A moment bootstrap for the Hubbard model on a two-dimensional net with four-rings, 10-rings and four sites per cell at n = 1

Spin-½ electrons move on an infinite two-dimensional lattice with sites A, B, C and D in each cell. Each cell's bonds, with the far end's cell offset in brackets, are of three types:
  α: A–D, C–D, A–D(0,1), C–D(0,1)
  β: B–D
  γ: B–B(1,1)
Coordination numbers are 2 for A and C, 3 for B, and 5 for D.

  H = −Σ_bonds t T_ij + Σ_sites (U/2) q_i²,

with T_ij = Σ_σ (c†_iσ c_jσ + h.c.) and q_i = n_i − 1. Here t = 1 and U = 5. There is n = 1 electron per site, and e is the ground-state energy per site. Which families of operators raise the lower bound on e most?

Bounds on e are rounded outwards (lower ones down, upper ones up), and a tiny safety margin can shift even round values. Gaps and percentages come from the rounded bounds.

For any operators O_a, the matrix ⟨O_a† O_b⟩ is positive semidefinite. The expectation values (moments) of a ground state averaged over the symmetries of H, particle–hole included, obey this. So the least energy of all symmetric moments that do, and that have the given density, is a lower bound, which a sum of squares certifies. Sites are named by position, so B10 is site B of cell (1,0). The equations of motion
  [c↑(A00), H] = 5(n↓(A00) − ½) c↑(A00) − [c↑(D00) + c↑(D01)],
  [c↑(B11), H] = −[c↑(B00) + c↑(D11) + c↑(B22)] + 5(n↓(B11) − ½) c↑(B11),
  [c↑(D01), H] = −[c↑(A00) + c↑(C00) + c↑(A01) + c↑(B01) + c↑(C01)] + 5(n↓(D01) − ½) c↑(D01)
suggest which O to try.

Positive density matrices on single bonds, kept throughout, give e ≥ −2.0001. At that optimum the amplitudes g = ⟨c†_i↑ c_j↑⟩ around site D have Σg² = 5 × 0.4615² ≈ 1.065, above Pauli's limit ⟨n↑⟩(1 − ⟨n↑⟩) = 0.500 × 0.500 ≈ 0.250. Operators are taken from windows: those of radius 0 to 4, counted in bonds, around the site B00 hold 1, 4, 12, 26 and 48 sites. Taking as O every c_i and c†_i in the largest window gives −1.1938. That optimum has Σg² = 4 × 0.2122² + 0.2091² ≈ 0.224. The site is empty, spin up, spin down or doubly occupied with probabilities 0.0236, 0.4764, 0.4764 and 0.0236, for which Cauchy–Schwarz allows 0.4764(√0.0236 + √0.0236)² ≈ 0.045, so no state has these moments. Adding b_iσ = (2n_i,−σ − 1)c_iσ gives −0.7519. With windows of radius 0, 1, 2, 3 and 4 this bound is −2.0001, −1.6464, −0.8648, −0.7641 and −0.7519.

Upper bounds come from trial states. Uncorrelated sites, filled at random so as to minimize just the on-site terms, have energy 0. A Hartree–Fock state in a doubled cell (local spins up to 0.44, hardly any net spin) gives e ≤ −0.5337. Separate strips holding 11/12 of the bonds, in matrix-product states of bond dimension 120, give e ≤ −0.5508. A gap is the distance from a lower bound to −0.5508, relative to the energy 0.5508 gained over the uncorrelated sites.

Each round now tries every remaining family and keeps the best. One-site operators fill the window of radius 3, and the others that of radius 2, which has 11 bonds. Here a pair i, j is a bond; l is two bonds from i; S is the spin. Adjoints and all spin components are included. The 4-site ρ is the density matrix of the sites A00 B00 D00 B11. A ground state also has ⟨[H, O]⟩ = 0, which is tried for number-conserving O of low degree whose equation needs no new moments. Trials above a size limit were skipped. Each entry is the rise of the rounded lower bound, in percent of the distance 0.2011 from −0.7519 to the upper bound, and 0 stands for anything under 0.05.
family | new moments at first | round 1 | round 2 | round 3 | round 4 | round 5
{n_i, n_i², S_i, c†_i c_j} | 223 | 0 | 0 | 0 | 0 | 0
{c_i c_i, c_i c_j} | 73 | 0 | 0 | 0 | 0 | 0
q_i c_j | 168 | 8.7 | 0.4 | 0.3 | kept | kept
S_i c_j | 184 | 24.6 | kept | kept | kept | kept
c†_i c_j c_j | 166 | 1.0 | 0.3 | 0.1 | 0.6 | not tried
S_i S_j | 39 | 0 | 0 | 0 | 0 | 0
c†_i c_l | 154 | 0 | 0 | 0 | 0 | 0
q_i c_l | 282 | 3.5 | 3.6 | 0.2 | 1.0 | kept
S_i c_l | 318 | 18.8 | 20.6 | kept | kept | kept
S_i S_l | 104 | 0 | 0 | 0 | 0 | 0
4-site ρ | 456 | 0 | 0.6 | 0 | 0 | not tried
⟨[H, O]⟩ = 0 | 0 | 0 | 0.1 | 0.2 | 0.2 | 0.2
Once q_i c_j is in, the gain from q_i c_l grows from 0.2% to 1.0%. Most of what q_i c_j offered in round 1 is also supplied by S_i c_j. Most of what q_i c_l offered in round 2 is also supplied by S_i c_l.

In the ladder each row adds to those above it. The last columns are some uncertified means at one optimum. Sums and limits use their unrounded values.
added | moments | largest matrix | seconds for this solve alone | lower bound | gap | q_i² on A and C | T_ij on α | T_ij on β | T_ij on γ | S_i·S_j on α | Σg² | its Cauchy–Schwarz limit
bonds only | 21 | 4 | <0.1 | −2.0001 | 263% | 0.308 | 1.846 | 1.846 | 1.846 | −0.519 | 1.065 | 0.213
c_i | 59 | 48 | <0.1 | −1.1938 | 117% | 0.047 | 0.849 | 0.836 | 1.107 | −0.715 | 0.224 | 0.045
b_i | 174 | 96 | 0.2 | −0.7519 | 37% | 0.093 | 0.727 | 0.698 | 0.858 | −0.458 | 0.163 | 0.177
S_i c_j | 358 | 118 | 0.4 | −0.7024 | 28% | 0.105 | 0.734 | 0.686 | 0.862 | −0.220 | 0.164 | 0.195
S_i c_l | 760 | 156 | 1 | −0.6610 | 20% | 0.106 | 0.683 | 0.714 | 0.853 | −0.191 | 0.148 | 0.188
q_i c_j | 1010 | 178 | 2 | −0.6603 | 20% | 0.106 | 0.682 | 0.713 | 0.852 | −0.191 | 0.148 | 0.188
q_i c_l | 1417 | 216 | 5 | −0.6583 | 20% | 0.106 | 0.683 | 0.712 | 0.845 | −0.194 | 0.148 | 0.188
⟨[H, O]⟩ = 0 | 1417 | 216 | 2 | −0.6579 | 19% | 0.105 | 0.678 | 0.720 | 0.850 | −0.196 | 0.147 | 0.188
A spin with five neighbours has Σ_j S_i·S_j ≥ −1.75. In the row 'b_i', site D holds a spin with probability 0.770, which allows −1.348, yet the sum is −2.207. The later rows respect this to 0.01 at that site.

From the bound −0.6579 after round 5, leaving out c_i costs 0.1436; b_i costs 0.1285; S_i c_j costs 0.0346; S_i c_l costs 0.0315; q_i c_j costs 0.0021; q_i c_l costs 0.0020; ⟨[H, O]⟩ = 0 costs 0.0004.

The gap 0.1071 of the best bound splits among the terms of H by the difference of their uncertified means:
term | coefficient per site | mean in the bound | in the best trial state | part of the gap
q_i² on A and C | 1.25 | 0.1050 | 0.1146 | 0.0120
q_i² on B | 0.625 | 0.2010 | 0.1511 | −0.0312
q_i² on D | 0.625 | 0.2501 | 0.2373 | −0.0080
T_ij on α bonds | −1 | 0.6784 | 0.6467 | 0.0317
T_ij on β bonds | −0.25 | 0.7200 | 0.6251 | 0.0237
T_ij on γ bonds | −0.25 | 0.8505 | 0.5355 | 0.0788
These approximate parts add up to 0.1070.

Result: −0.6579 ≤ e ≤ −0.5508, a gap of 19%. The best mean-field energy found, −0.5337, is too high by 0.0171 to 0.1242.